Proving the ground-state spin of a seven-site cluster with 14 bonds as a site energy varies

The seven sites have one orbital each, and the 14 bonds are 1–2–…–7, 1–7, 2–6, 3–5, 3–6, 3–7, 4–6, 4–7 and 5–7. The Hamiltonian is H = −t Σ hᵢⱼ + Σ εᵢnᵢ + U Σ nᵢ↑nᵢ↓, where hᵢⱼ = Σσ (c†ᵢσ cⱼσ + h.c.) hops along a bond. Here t = 1 and U = 4, so energies are in units of t. The site energy εᵢ is 3 on site 7, and 0 elsewhere.

Let H(λ) be this Hamiltonian with the energy of site 7 lowered by λ. E(S) is the finite model's lowest energy with four electrons and total spin S. Which spin is lowest at each point of 3 ≤ λ ≤ 6?

Lower bounds are rounded down, intervals where the spin is proved are rounded inwards, and those that contain a crossing outwards. Percentages come from the printed intervals.

Values on a grid prove nothing in between, but each E is a minimum of functions linear in λ, and so is concave. It therefore lies above the chord through any two lower bounds, between their points, and below the straight line ⟨H(λ)⟩ of any one trial state, whose slope is that state's occupation of the shifted sites, with a minus sign. The lower bounds below come from verified Cholesky factorizations (the numbers of multiplets are 196 for S = 0 and 210 for S = 1; 0.2 s in all), and the lines from the lowest state at each point, rounded upwards.

λ | E(0) ≥ | line above E(0) | E(1) ≥ | line above E(1) | other spins ≥
3 | −8.9891 | −7.75 − 0.4129λ | −8.7504 | −6.9918 − 0.5861λ | −4.4698
4 | −9.4609 | −7.3208 − 0.5349λ | −9.4275 | −6.3547 − 0.7681λ | −5.0605
4.15 | −9.5427 | −7.237 − 0.5555λ | −9.5447 | −6.2471 − 0.7945λ | −5.1983
4.5 | −9.7459 | −7.0186 − 0.606λ | −9.8332 | −5.993 − 0.8533λ | −5.5248
6 | −10.9475 | −4.1465 − 1.1334λ | −11.2741 | −4.9388 − 1.0558λ | −6.9686

The lines above E(1) from λ = 4.5 and 6 meet at λ ≈ 5.2059, at a height of −10.4352. The nearest rival chord, under E(0), is at −10.3114 there and clears both ends too, so S = 1 on that whole interval. Between λ = 4 and 4.15, the chord under E(1) minus the line −7.3208 − 0.5349λ above E(0) goes from 0.0329 to −0.004065, which gives S = 0 from 4 up to 4.133. Between λ = 4.15 and 4, the chord under E(0) minus the line −6.2471 − 0.7945λ above E(1) goes from 0.001575 to −0.0358, which gives S = 1 from 4.15 down to 4.144. The points were chosen one at a time, each near the middle of a long stretch that was still open. Using every interval's chords and the lines from its two ends, they decide this much:

point added | proved | share of the range left open
3 and 6 | S = 0 on (3, 3.55); S = 1 on (5.2, 6) | 55%
4 | S = 0 on (3, 4.08); S = 1 on (4.96, 6) | 29%
4.5 | S = 0 on (3, 4.118); S = 1 on (4.171, 6) | 1.8%
4.15 | S = 0 on (3, 4.139); S = 1 on (4.144, 6) | 0.17%

The singlet and the triplet cross somewhere in 4.139 ≤ λ ≤ 4.144. At λ = 4.15 their lines' slopes are −0.5555 and −0.7945, so raising λ favours the triplet.